A Landau-level droplet of five spin-polarized fermions at L = 29 with Gaussian repulsion: bounds from smaller clusters

Five spin-polarized fermions in the plane are restricted to one Landau level, with orbitals of angular momentum 0, 1, 2, … and total angular momentum L = 29, which leaves 164 states. A pair of relative angular momentum m (odd) has the energy V_m = (3/4)^m, as for a Gaussian potential in the lowest level. Bound the least interaction energy E.

Bounds are rounded outwards (lower ones down, upper ones up), the certificate's constant down, and the first term of each S(x) up. Gaps come from the printed numbers.

The energy is Σ V_m n_m, where n_m ≥ 0 is the mean number of pairs with that m, so conditions on the n_m bound it from below. The m of the 10 pairs sum to 5/2 times the part of L that isn't in the centre of mass, so Σ m n_m ≤ 5·29/2 = 72.5, a mean m ≤ 29/4. The optimum, on the convex hull of V_m, is n₇ = 8.75 and n₉ = 1.25, with V₇ ≈ 0.1335 and V₉ ≈ 0.07508, so E ≥ 8.75·0.1335 + 1.25·0.07508 → 1.26.

The guiding-centre structure factor at wave number √x is a mean square. Averaged over directions, that says S(x) = 2.5 exp(x/2) + Σ n_m L_m(x) ≥ 0, with Laguerre's L_m. With the first term rounded up, that optimum has S(0.5) ≈ 3.22 + 8.75·(−0.518) + 1.25·(−0.453) ≈ −1.9. Imposing it at 19 points up to x = 5 gives 1.89, at n₃ ≈ 2.16, n₅ ≈ 3.37 and n₁₁ ≈ 4.47 (rounded afterwards). The rounded certificate is V_m ≥ 0.5925 − 0.0401 m + 0.348 L_m(0.5) for m = 1, 3, …, 29, so E ≥ 10·0.5925 − 0.0401·72.5 − 0.348·3.22 ≥ 1.89.

Clusters give another bound. Let e_k(M) be the least energy of k particles with angular momentum M. Any k of the five have the same energy per pair as the whole, and a mean internal M ≤ 29(k − 1)/4, so the lower convex hull of e_k over all M ≤ 29 bounds that energy. Only M near the mean are listed, but the hull also takes in the others, bounded by diagonalization or by the hull for k − 1.
k = 3, mean M ≤ 29/2: for M = 10 to 19, e₃ ≥ 0.9, 0.8222, 0.6023, 0.6023, 0.578, 0.4027, 0.4027, 0.4027, 0.2693, 0.2693. The hull rests on M = 12 and 15, so E ≥ (10/3)·[(1/6)·0.6023 + (5/6)·0.4027] ≥ 1.45.
k = 4, mean M ≤ 87/4: for M = 17 to 26, e₄ ≥ 1.6661, 1.4251, 1.4251, 1.3632, 1.2628, 1.0632, 1.0632, 1.028, 0.9738, 0.7973. The hull rests on M = 18 and 22, so E ≥ (10/6)·[(1/16)·1.4251 + (15/16)·1.0632] ≥ 1.80.

From above, the best single configuration, in the orbitals 3, 5, 6, 7, 8, has n₁, n₃, …, n₁₅ ≈ 1.84, 1.38, 1.18, 1.33, 1.63, 1.22, 1.02, 0.39 and, from all its unrounded n_m, E ≤ 2.63. Diagonalization gives 0.91, 1.80, 1.52, 1.75, 1.51, 1.09, 0.68, 0.42 and E ≤ 2.23.
bound | largest matrix | E ≥ | gap/2.23 | time
pairs | 1 | 1.26 | 43% | –
pairs and S(x) | 1 | 1.89 | 15% | 4 ms
k = 3 | 30 | 1.45 | 35% | 10 ms
k = 4 | 150 | 1.80 | 19% | 30 ms

For L = 26 to 31, the best of these methods, rerun at each L, put E in [2.20, 2.51], [2.10, 2.42], [2.00, 2.31], [1.89, 2.23], [1.79, 2.01], [1.70, 2.01].